Building the Kantorovich potential of three electrons on 6 sites of a square lattice

A finite lattice model has three electrons, at most one per site. The sites are A (0,0), B (1,0), C (2,0), D (0,1), E (1,1), F (0,2):

  A B C
  D E
  F

The Coulomb pair energy 36/r is rounded to w = 36, 25, 18, 16, 13 at squared distances r² = 1, 2, 4, 5, 8. The mean occupations are ρ = A 0.85, B 0.4, C 0.15, D 0.7, E 0.3, F 0.6. A plan is a mixture of configurations (lists of occupied sites) with these means, and V is the least mean repulsion of any plan. No quantum state with these occupations has less.

The pair energies are
   B  C  D  E  F
A 36 18 36 25 18
B    36 25 36 16
C       16 25 13
D          36 36
E             25

Given any potential u on the sites, call a configuration's repulsion minus its sum of u its net energy. If c is the lowest of the 20 net energies, averaging gives V ≥ c + Σ u_i ρ_i. Start from the potential of ρ less the one unit of charge nearest the site (its own first), rounded: u = A 55, B 52, C 32, D 65, E 54, F 42. The lowest is AEF, with c = 68 − 55 − 54 − 42 = −83, so V ≥ −83 + 159.25 = 76.25.

If every lowest configuration has at most k electrons in a set S, but ρ(S) > k, raising u on S by δ gains δ(ρ(S) − k), until a fuller configuration ties. Each step scans many sets for an S with a large gain. It lists the configurations that are lowest, then one that ties with them soonest and its present net energy.
1. S = ADF has ρ = 2.15 but gets 2 from AEF. ADF has 3 there, at 90 − 55 − 65 − 42 = −72, so δ = 11. Now u = (66, 52, 32, 76, 54, 53), c = −105, V ≥ 77.9.
2. S = ABDE has ρ = 2.25 but gets 2 from ADF, AEF. ADE has 3 there, at 97 − 66 − 76 − 54 = −99, so δ = 6. Now u = (72, 58, 32, 82, 60, 53), c = −117, V ≥ 79.4.
3. S = BC has ρ = 0.55 but gets none from ADE, ADF, AEF. ACD has 1 there, at 70 − 72 − 32 − 82 = −116, so δ = 1. Now u = (72, 59, 33, 82, 60, 53), c = −117, V ≥ 79.95.
4. S = AB has ρ = 1.25 but gets 1 from ACD, ADE, ADF, AEF, BDF. ABD has 2 there, at 97 − 72 − 59 − 82 = −116, so δ = 1. Now u = (73, 60, 33, 82, 60, 53), c = −118, V ≥ 80.2.

The lowest configurations can now be mixed into ρ, and such a plan attains the bound:
probability | configuration | repulsion | sum of u
0.3 | AEF | 25 + 18 + 25 = 68 | 186
0.25 | ABD | 36 + 36 + 25 = 97 | 215
0.15 | ACD | 18 + 36 + 16 = 70 | 188
0.15 | ADF | 36 + 18 + 36 = 90 | 208
0.15 | BDF | 25 + 16 + 36 = 77 | 195
Hence V = 0.3·68 + 0.25·97 + 0.15·70 + 0.15·90 + 0.15·77 = 80.2, which is 19.79 below the mean field, Σ_{i<j} w_ij ρ_i ρ_j ≈ 99.99. Relative to that 19.79, the gap was 20% initially, 12% after step 1, 4.0% after step 2 and 1.3% after step 3.

Since c doesn't depend on ρ, the same u is a tangent bound for every other density:
charge moved | tangent bound | exact | an optimal plan
0.15 from D to A | 80.2 − 0.15·9 = 78.85 | 79.15 | 0.3 AEF + 0.25 ABD + 0.15 ABF + 0.15 ACD + 0.15 ADF
0.15 from D to B | 80.2 − 0.15·22 = 76.9 | 77.2 | 0.3 AEF + 0.25 ABD + 0.15 ABF + 0.15 ACD + 0.15 BDF
0.2 from A to F | 80.2 − 0.2·20 = 76.2 | 76.2 | 0.35 BDF + 0.3 AEF + 0.15 ACD + 0.15 ADF + 0.05 ABD
0.3 from B to C | 80.2 − 0.3·27 = 72.1 | 72.85 | 0.4 ACD + 0.3 AEF + 0.15 ADF + 0.1 BDF + 0.05 CDF